Quenched free energy of a disordered helix–coil chain

In this Zimm–Bragg model each unit of an infinite polymer is coil or helix. A step adds a unit, with weight u if coil or v if helix, times x unless it is the first unit of a helix. Steps are independently of type A with (u, v) = (3, 1), B with (u, v) = (4, 2) or C with (u, v) = (2, 6), with probabilities 1/2, 1/4 and 1/4, and x = 2 throughout. Bound γ = lim ⟨ln Z⟩/N = −βf per step.

Bounds are rounded outwards (lower ones down, upper ones up), and the gaps between them come from the printed numbers.

The state is the last unit, coil or helix. From the old state (row) to the new (column), the transfer matrices are A = [6 1; 6 2], B = [8 2; 8 4] and C = [4 6; 4 12].

By Jensen, averaging Z itself bounds γ from above: (1/2)A + (1/4)B + (1/4)C = [12 5; 12 10]/2 has the characteristic polynomial λ² − 11λ + 15 and top eigenvalue (11 + √61)/2 ≈ 9.4051, so γ ≤ 2.2413. Multiplying each type's matrix by some c > 0 only adds ⟨ln c⟩ to γ, but can improve this annealed bound (Morita). Annealing shifts the types' frequencies to 0.369, 0.275 and 0.356, and c = (9, 6, 5) counters that. It gives [44 15; 44 30], with eigenvalue 37 + √709 ≈ 63.6271, and subtracting (1/2) ln 9 + (1/4) ln 6 + (1/4) ln 5 leaves γ ≤ 2.2042. Such weights on runs of 2 and 3 steps give 2.2035875 and 2.2035797. From below, ln Z is convex in the entries' logarithms, so each entry may be replaced by its geometric mean: [5.82590 1.86121; 5.82590 3.72242] has eigenvalue 8.23095, and γ ≥ 2.1079.

End the product of matrices with the column e = (3, 4), which doesn't change γ. A step M after the k steps W multiplies Z by a weighted mean of the ratios of WMe's components to We's, whatever came earlier. So the mean logarithms of the least and greatest ratio bound γ.
k = 0: Ae = (22, 26): 13/2 to 22/3; Be = (32, 40): 10 to 32/3; Ce = (36, 60): 12 to 15. So (1/2) ln(13/2) + (1/4) ln 10 + (1/4) ln 12 ≤ γ ≤ (1/2) ln(22/3) + (1/4) ln(32/3) + (1/4) ln 15, or 2.132 ≤ γ ≤ 2.266.
k = 1: AAe = (158, 184): 92/13 to 79/11; ABe = (232, 272): 136/13 to 116/11; ACe = (276, 336): 138/11 to 168/13; BAe = (228, 280): 7 to 57/8; BBe = (336, 416): 52/5 to 21/2; BCe = (408, 528): 51/4 to 66/5; CAe = (244, 400): 20/3 to 61/9; CBe = (368, 608): 152/15 to 92/9; CCe = (504, 864): 14 to 72/5. So 2.194 ≤ γ ≤ 2.213.
k = 2: AAAe = (1132, 1316): 329/46 to 566/79; AABe = (1664, 1936): 242/23 to 832/79; AACe = (1992, 2328): 996/79 to 291/23; ABAe = (1648, 1928): 241/34 to 206/29; ABBe = (2432, 2848): 178/17 to 304/29; ABCe = (2976, 3504): 372/29 to 219/17; ACAe = (1864, 2264): 283/42 to 466/69; ACBe = (2816, 3424): 214/21 to 704/69; ACCe = (3888, 4752): 324/23 to 99/7; BAAe = (1632, 2000): 50/7 to 136/19; BABe = (2400, 2944): 368/35 to 200/19; BACe = (2880, 3552): 240/19 to 444/35; BBAe = (2384, 2944): 92/13 to 149/21; BBBe = (3520, 4352): 136/13 to 220/21; BBCe = (4320, 5376): 90/7 to 168/13; BCAe = (2752, 3552): 74/11 to 344/51; BCBe = (4160, 5376): 112/11 to 520/51; BCCe = (5760, 7488): 240/17 to 156/11; CAAe = (1736, 2840): 71/10 to 434/61; CABe = (2560, 4192): 262/25 to 640/61; CACe = (3120, 5136): 780/61 to 321/25; CBAe = (2592, 4272): 267/38 to 162/23; CBBe = (3840, 6336): 198/19 to 240/23; CBCe = (4800, 7968): 300/23 to 249/19; CCAe = (3376, 5776): 361/54 to 422/63; CCBe = (5120, 8768): 274/27 to 640/63; CCCe = (7200, 12384): 100/7 to 43/3. So 2.2023 ≤ γ ≤ 2.2048.

Gaps are relative to the plain annealed bound's excess over the last row's midpoint, 0.0377.
k | sequences | γ ≥ | γ ≤ | gap | time
2 | 27 | 2.2023 | 2.2048 | 6.6% | <0.01 s
3 | 81 | 2.20341 | 2.20374 | 0.88% | <0.01 s
4 | 243 | 2.203557 | 2.203600 | 0.11% | <0.01 s
5 | 729 | 2.2035766 | 2.2035822 | 0.015% | <0.01 s
6 | 2,187 | 2.20357912 | 2.20357987 | 0.0020% | 0.02 s

The periodic chain ABCA = [4896 1344; 5760 1584] grows at 2.1940 per step, below γ. Long pure stretches, with eigenvalues 4 + √10, 6 + 2√5 and 8 + 2√10, give 2.2371, above γ.